Densest packings on the close-packed bilayer that avoid given separations

The infinite close-packed bilayer consists of the integer points (x, y, z) with z = 0 or 1 and x − y ≡ z mod 3, with metric R² = x² + xy + y² + 2z². Each site has an occupation n = 0 or 1. Pairs fall into symmetry classes, and no two particles may form a pair of an excluded class.

class | R² | example | pairs per site
1′ | 3 | (0,0,0) to (1,0,1), Δz = ±1 | 3/2
2 | 6 | (0,0,0) to (0,2,1) | 3/2
3 | 9 | (0,0,0) to (3,0,0), Δz = 0 | 3
4 | 12 | (0,0,0) to (2,2,0) | 3
5 | 15 | (0,0,0) to (1,3,1) | 3

Bound the greatest density θ of this hard-core gas, over all configurations, when the excluded classes are {1′, 2}, {1′, 2, 3}, {1′, 2, 3, 4} or {1′, 2, 3, 4, 5}.

An inequality that holds in every state of a small cluster can be averaged over all the cluster's symmetry images. That makes it a linear constraint on θ = ⟨n⟩ and on each class's P = ⟨nᵢnⱼ⟩ in any configuration, periodic or not. Below, a, b, c, … are the values on a cluster's sites, in order, and brackets give the classes of their pairs.

Excluding {1′, 2}.
On the pair a (0,0,0), b (1,0,1) [excluded], ⟨(1−a)(1−b)⟩ = 1 − 2θ ≥ 0. Hence θ ≤ 1/2.
With particles only where z ≡ 0 mod 2 (2-site cell), θ = 1/2 is attained.

Excluding {1′, 2, 3}.
On the right triangle a (0,0,0), b (3,0,0), c (1,0,1) [all pairs excluded], only one particle fits, so 1 − 3θ ≥ 0. Hence θ ≤ 1/3.
On the centred triangle a (0,0,0), b (3,0,0), c (1,1,0), d (0,3,0) [ab, ad, bd excluded; ac, bc, cd in a further class 1, with R² = 3], the integer N = a+b−c+d has ⟨N⟩ = 2θ and ⟨N²⟩ = 4θ − 6P₁, so N(N−1) ≥ 0 gives θ − 3P₁ ≥ 0. On the regular octahedron a (0,0,0), b (1,1,0), c (−1,2,0), d (1,0,1), e (−1,1,1), f (0,2,1) [ad, ae, af, bd, be, bf, cd, ce, cf excluded; ab, ac, bc, de, df, ef in 1], N = a+b+c+d+e+f has ⟨N⟩ = 6θ and ⟨N²⟩ = 6θ + 12P₁, so (N−1)(N−2) ≥ 0 gives 1 − 6θ + 6P₁ ≥ 0. Adding these two with weights 2 and 1 cancels P₁ and leaves 1 − 4θ ≥ 0. Hence θ ≤ 1/4.
With particles only where x − y + z ≡ 0 mod 4 (8-site cell), θ = 1/4 is attained.

Excluding {1′, 2, 3, 4}.
On the centred triangle a (0,0,0), b (3,0,0), c (1,1,0), d (0,3,0) [ab, ad, bd excluded; ac, bc, cd in 1], N = a+b−c+d has ⟨N⟩ = 2θ and ⟨N²⟩ = 4θ − 6P₁, so N(N−1) ≥ 0 gives θ − 3P₁ ≥ 0. On a (1,−2,0), b (0,0,0), c (3,0,0), d (−1,2,0), e (1,0,1) [ac, ad, ae, bc, be, cd, ce, de excluded; ab, bd in 1], N = a+b+c+d+e has ⟨N⟩ = 5θ and ⟨N²⟩ = 5θ + 4P₁, so (N−1)(N−2) ≥ 0 gives 1 − 5θ + 2P₁ ≥ 0. Adding these two with weights 2 and 3 cancels P₁ and leaves 3 − 13θ ≥ 0. Hence θ ≤ 3/13.
With particles only at (1,−2,0), (0,0,0), (4,1,0), (0,−4,1), (3,−1,1), (2,4,1), with periods (5,2,0), (−2,7,0) (26-site cell), θ = 3/13 is attained.

Excluding {1′, 2, 3, 4, 5}.
On a cluster of 17 sites, optimized weights (not listed), checked on all 162 allowed states, give 6 − 31θ ≥ 0. Hence θ ≤ 6/31.
With particles only at (0,0,0), (−2,1,0), (3,3,0), (3,−1,1), (4,0,1), (2,1,1), with periods (4,4,0), (−4,8,0) (32-site cell), θ = 3/16, which is 3/496 short.

excluded classes | sites in the largest cluster that the bound uses | upper bound | packing's density | gap relative to that density
{1′, 2} | 2 | 1/2 | 1/2 | 0
{1′, 2, 3} | 6 | 1/4 | 1/4 | 0
{1′, 2, 3, 4} | 5 | 3/13 | 3/13 | 0
{1′, 2, 3, 4, 5} | 17 | 6/31 | 3/16 | 3.2%